CH₃ torsion in 2-chlorotoluene: the A–E splitting

The CH₃ group of 2-chlorotoluene (SMILES Cc1ccccc1Cl) turns about its C–C bond. In cm⁻¹, on 2π-periodic functions,

H = −5.35 d²/dφ² + V, V = 484(1 − cos 3φ)/2 + 5(1 − cos 6φ)/2.

V was fitted to MP2/def2-TZVP energies along a relaxed scan, and F = 5.35 comes from the reduced moment of inertia; the rounded numbers define H.

H mixes the waves exp(imφ) only within a class of m modulo 3. Let E_A and E_E be the lowest levels for m ≡ 0 and m ≡ 1, and bound δ = E_E − E_A. All claims are about this model, not about experiment.

Bounds, including derived ones, are rounded outwards (lower ones down, upper ones up). Widths, ratios and the difference of two Ritz values come from the printed numbers.

With c = cos 3φ, V = 247 − 242c − 5c² ≥ 0. The positive function exp(bc) has local energy Hψ/ψ = V + 48.15(bc − b²(1 − c²)). At b = 1.5 that is 138.6625 − 169.775c + 103.3375c², least at c = 0.821, so by Barta's inequality both levels are at least 68.93.

In plane waves the diagonal is 5.35m² + 244.5, and m is coupled to m ± 3 by −121 and to m ± 6 by −1.25. For E_E keep the 5 waves m = −5, −2, 1, 4, 7, whose diagonal entries are 378.25, 265.9, 249.85, 330.1, 506.65. The lowest eigenvector of this block is about (0.237, 0.583, 0.672, 0.375, 0.107), and gives E_E ≤ 76.63.

Since V ≥ 0 and E_E ≤ 76.7, on the omitted waves H − E_E is at least the diagonal matrix 5.35m² − 76.7, which is 265.7 at m = −8, 458.3 at m = 10, 570.65 at m = −11 and 827.45 at m = 13, and larger beyond. Eliminating them (a Schur complement) therefore takes at most Σₘ H_am H_mb/(5.35m² − 76.7) from the block, as a matrix in a and b. The corners lose 121²/265.7 + 1.25²/570.65 = 55.106 at m = −5 and 121²/458.3 + 1.25²/827.45 = 31.948 at m = 7; the off-diagonal entries beside them lose 0.569 and 0.330, and the diagonal loses 0.00588 at m = −2 and 0.00341 at m = 4. With 72.25 subtracted from its diagonal, the lowered block has the positive pivots 250.9, 134.7, 67.84, 37.98, 0.30. So E_E ≥ 72.25.

Keeping more waves of least |m| in each class gives:

waves | E_A | E_E | δ | width/final δ | time
1 | ≤ 244.5 | ≤ 249.9 | no bound | – | 1 ms
3 | [11, 96] | [−188, 99] | [−284, 88] | 100000 | 8 ms
5 | [73.32, 75.94] | [72.25, 76.63] | [−3.7, 3.4] | 2000 | 20 ms
7 | [74.395, 74.459] | [74.37, 74.51] | [−0.09, 0.12] | 59 | 30 ms
9 | [74.41147, 74.41224] | [74.4148, 74.4167] | [0.0025, 0.0053] | 0.78 | 50 ms
11 | [74.4116043, 74.4116094] | [74.415186, 74.415201] | [0.003576, 0.003597] | 0.0059 | 70 ms
13 | [74.411604948, 74.411604969] | [74.415188053, 74.415188121] | [0.003583084, 0.003583173] | 2.5×10⁻⁵ | 100 ms

With 1 wave the omitted floor, 48.15 at |m| = 3, is not above the rounded upper bound 244.5, so E_A has no Schur bound. Barta's bound misses E_A by 5.5, or 1500 times δ, and the Schur bound overtakes it with 5 waves. The two levels' brackets separate with 9 waves. The difference of two Ritz values is no bound: with 7 waves it is 0.051. For 2-chlorotoluene the splitting is 107.41 to 107.43 MHz, 0.000670 of the free rotor's value 5.35 cm⁻¹.

Changing one thing at a time:

change | waves | E_A | δ | lower end/0.003583084
CD₃ (F = 2.71) | 17 | [53.692, 53.693] | [1.759×10⁻⁵, 1.760×10⁻⁵] | 0.00491
CT₃ (F = 1.83) | 21 | [44.382, 44.383] | [3.292×10⁻⁷, 3.293×10⁻⁷] | 9.19×10⁻⁵
cos 6φ term dropped | 13 | [73.181, 73.182] | [0.00374998, 0.00375004] | 1.05
coefficient 484 lowered to 410 | 13 | [68.394, 68.395] | [0.008612, 0.008613] | 2.40
coefficient 484 raised to 560 | 15 | [80.132, 80.133] | [0.001541, 0.001542] | 0.430

Without the term in cos 6φ H is Mathieu's operator with q = 484/48.15 ≈ 10.0519. The deep-well formula 288.9·√(2/π)·q^(3/4)·exp(−4√q) gives 0.004043, which is 1.08 times the certified 0.00374998.

Gaps and ratios use the printed bounds unless stated. Intermediate decimals and uncertified values are each rounded from full precision. The final splitting is the row with 13 waves.